The lowest S level of three bosons on a centre of charge 5, from its neighbours in Z

Three identical spinless bosons of unit mass and charge −1 move around a fixed charge Z = 5. In the continuum and in atomic units, H = Σᵢ(pᵢ²/2 − 5/rᵢ) + Σᵢ<ⱼ 1/rᵢⱼ. The sector S has L = 0 and even parity, with multiplets at E₁ ≤ E₂ ≤ …. Separate calculations give lower bounds on E₁ for two other values of the attracting charge Z, and for each a trial state with kinetic energy at most T, ⟨Σ1/rᵢ⟩ at least A and repulsion at most B:
Z | E₁ ≥ | T | A | B
4 | −17.29996 | 17.29996 | 10.12604 | 5.90428
6 | −43.55163 | 43.55162 | 16.12563 | 9.65057
What do these prove about E₁ at Z = 5, with no new integrals?

Bounds are rounded outwards (lower ones down, upper ones up), with square roots rounded up and E₁/Z² down. Gaps come from the printed bounds.

E₁ is a minimum over states, so each row gives an upper bound T − 5A + B. Shrinking all lengths by s makes that s²T − s(5A − B), whose least value is −(5A − B)²/(4T).
From Z = 4: 5A − B = 44.72592, so E₁ ≤ −27.42596 as it stands, and E₁ ≤ −28.90769 at s ≈ 1.2927.
From Z = 6: 5A − B = 70.97758, so E₁ ≤ −27.42596 as it stands, and E₁ ≤ −28.91865 at s ≈ 0.8149.

Without repulsion the sector begins with 1s³ at −37.5, so E₁ ≥ −(3/2)Z² ≥ −37.5. Gaps below are measured from −28.91865, relative to the 8.58135 between these two.

1. In lengths 1/Z, H/Z² has a unit attracting charge and a positive repulsion of strength 1/Z. So E₁/Z² can only rise as Z falls, and E₁ ≥ (5/6)² × (−43.55163) ≥ −30.24419, a gap of 15%.
2. A minimum of linear functions of Z is concave, and lies above its chords. As 5 = (1/2)·4 + (1/2)·6, E₁ ≥ (1/2)(−17.29996) + (1/2)(−43.55163) ≥ −30.42580, a gap of 18%. Even −(3/2)Z² alone would lose (3/2) × 1 × 1 = 1.50 to this chord, against the 1.51 lost here.
3. Likewise E₁/Z² is concave in 1/Z. As 1/5 = (2/5)/4 + (3/5)/6, E₁ ≥ 25[(2/5)(−1.08124750) + (3/5)(−1.20976750)] ≥ −28.95899, a gap of 0.47%.
4. By the dilation above, √(−E₁) is a maximum of the linear functions (ZA − B)/(2√T), so it's convex in Z. Then √(−E₁) ≤ (1/2) × 4.1593221 + (1/2) × 6.5993659, and E₁ ≥ −28.93735, a gap of 0.22%.
5. Its slope never exceeds the limit √(3/2), so Z = 4 alone gives √(−E₁) ≤ 4.1593221 + 1 × 1.2247449, and E₁ ≥ −28.98818, a gap of 0.81%.

Thus −28.93735 ≤ E₁ ≤ −28.91865, by step 4. Uncertified, an interpolation of separate variational energies at Z = 4, 6, 10 and 18 gives E₁ ≈ −28.92589, and step 4 with those energies as inputs gives −28.93733. So of the gap of 0.01870, about 0.00724 is in the borrowed trial state, 0.01144 in the chord and 0.00002 in the given lower bounds.